37 particles with the inverse-cube repulsion 1/r³ in a periodic 2D cell

37 identical classical particles lie in a periodic cell of area 37, which is a rhombus with cos γ = 1/4. They and their images interact by v(r) = 1/r³. Enclose e₀, the least value of the energy per particle e.

Bounds, including those on the frustration, are rounded outwards (lower ones down, upper ones up). Gaps come from the printed bounds.

The edges are 6.182, 6.182, and the wave exp(2πik·x) with indices (n₁ n₂) has k² = q/71.65, where q = 2n₁² + 2n₂² − n₁n₂. Take Ewald's split v = s + w with s = ∫ exp(−τr²) τ^(1/2) dτ/Γ(3/2) over τ > π, and let a hat denote the Fourier transform. Then e = b + ½ Σ s(r) + ½ Σ m ŵ(k). The first sum is over a particle's partners and images, averaged over particles, and the second over k ≠ 0, with m = |Σ exp(2πik·x)|²/1369. The constant is b = [ŵ(0) − w(0)]/2 = 4.18879. Both sums are nonnegative, so e₀ ≥ 4.188.

A Bravais lattice fits if its reciprocal basis has integer indices with determinant ±37. The best found are:
basis | q | first three r (partners) | ½ Σ s | ½ Σ m ŵ | e, at most
(5 −2) (6 5) | 68, 92 | 0.974 (2), 1.133 (2), 1.139 (2) | 0.18243 | 0.11629 | 4.4876
(1 6) (6 −1) | 68, 80 | 0.974 (2), 1.057 (2), 1.256 (2) | 0.19325 | 0.12221 | 4.5043
(3 −4) (7 3) | 62, 95 | 0.93 (2), 1.151 (2), 1.193 (2) | 0.2207 | 0.1355 | 4.5450
(5 4) (3 −5) | 62, 83 | 0.93 (2), 1.076 (2), 1.388 (2) | 0.232 | 0.142 | 4.563
The best of 304 numerical descents is lower by 0.0139. A particle's nearest partners average 0.54 at 0.98, 0.54 at 1.00–1.01, 0.22 at 1.02–1.03, 3.84 at 1.05–1.10, 0.22 at 1.14–1.15 and 0.22 at 1.21–1.22, and its verified energy gives e₀ ≤ 4.4737.

Following Delsarte and Yudin, move a function g(x) = Σ g_k cos(2πk·x)/37 from the first sum to the second. Both stay nonnegative if g lies below s summed over images and g_k ≥ −ŵ(k), and the bound rises by [g₀ − g(0)]/2. Linear programs find g, and Taylor bounds on boxes prove the inequality. Gaps are relative to the 0.285 between b and the upper bound. Unused waves have g_k = 0, so their ½ Σ m ŵ is dropped, which is listed for the best trial on the same scale. The relaxed (dual) optimum can give an unused wave an impossible m ≤ −0.002, and the first with k² < 5.5 is named.
q up to | waves | lower bound | gap | dropped | violated | seconds
23 | 40 | 4.225 | 87% | 39% | m(3 3) = −0.60 | 0.2
48 | 82 | 4.311 | 57% | 38% | m(5 0) = −0.48 | 0.3
80 | 134 | 4.368 | 37% | 7.4% | m(7 −1) = −0.17 | 0.5
158 | 264 | 4.4474 | 9.2% | under 0.1% | m(9 0) = −0.23 | 0.9
237 | 388 | 4.4507 | 8.1% | under 0.1% | m(11 0) = −0.0047 | 0.99
353 | 572 | 4.4510 | 8.0% | under 0.1% | m(11 11) = −0.040 | 1.2
So 4.4510 ≤ e₀ ≤ 4.4737.

Some waves of the best certificate, with m averaged over those related by symmetry (uncertified; 0 means zero within the solvers' tolerance):
indices | number | q | k | ŵ | ŵ + g_k | m, relaxed | m, trial
(1 0) | 4 | 2 | 0.167 | 7.06 | 7.76 | 0 | 3×10⁻⁵
(1 1) | 2 | 3 | 0.205 | 6.11 | 6.76 | 0 | 9×10⁻⁹
(1 −1) | 2 | 5 | 0.264 | 4.80 | 5.37 | 0 | 2×10⁻⁵
(4 −3) | 4 | 62 | 0.930 | 0.105 | 0.025 | 0 | 0.00061
(5 4) | 4 | 62 | 0.930 | 0.105 | 0.0308 | 0 | 0.011
(5 −2) | 4 | 68 | 0.974 | 0.0755 | 0.011 | 0 | 6×10⁻⁹
(6 1) | 4 | 68 | 0.974 | 0.0755 | 0.0036 | 0 | 4×10⁻⁷
(6 2) | 4 | 68 | 0.974 | 0.0755 | 0.0039 | 0 | 0.00039
(6 0) | 4 | 72 | 1.002 | 0.0607 | 0 | 0.028 | 2×10⁻⁹
(6 3) | 4 | 72 | 1.002 | 0.0607 | 0 | 0.029 | 0.31
(5 5) | 2 | 75 | 1.023 | 0.0516 | 0 | 0.18 | 0.061
(4 −4) | 2 | 80 | 1.057 | 0.0395 | 0 | 0.077 | 0.98
(6 −1) | 4 | 80 | 1.057 | 0.0395 | 0 | 0.35 | 0
(6 4) | 4 | 80 | 1.057 | 0.0395 | 0 | 0.30 | 0.075
(5 −3) | 4 | 83 | 1.076 | 0.0336 | 0 | 0.24 | 2×10⁻⁶
(6 −2) | 4 | 92 | 1.133 | 0.0209 | 0 | 0.030 | 2×10⁻¹¹
(6 5) | 4 | 92 | 1.133 | 0.0209 | 0 | 0.077 | 6×10⁻⁶
(7 2) | 4 | 92 | 1.133 | 0.0209 | 0 | 0.031 | 0.41
(7 1) | 4 | 93 | 1.139 | 0.0199 | 0 | 0.31 | 1×10⁻⁵
(7 3) | 4 | 95 | 1.151 | 0.0179 | 0.00091 | 0 | 0.086
(8 2) | 4 | 120 | 1.294 | 0.00495 | 0.013 | 0 | 0.068
Over all waves, and from unrounded values, the trial's ½ Σ (ŵ + g_k) m is 42% of the gap, with 8% from (8 2), and its pairs' s − g is the rest.

The infinite triangular crystal has e = 4.4464. This cell provably frustrates it, by between 0.0046 and 0.028 per particle.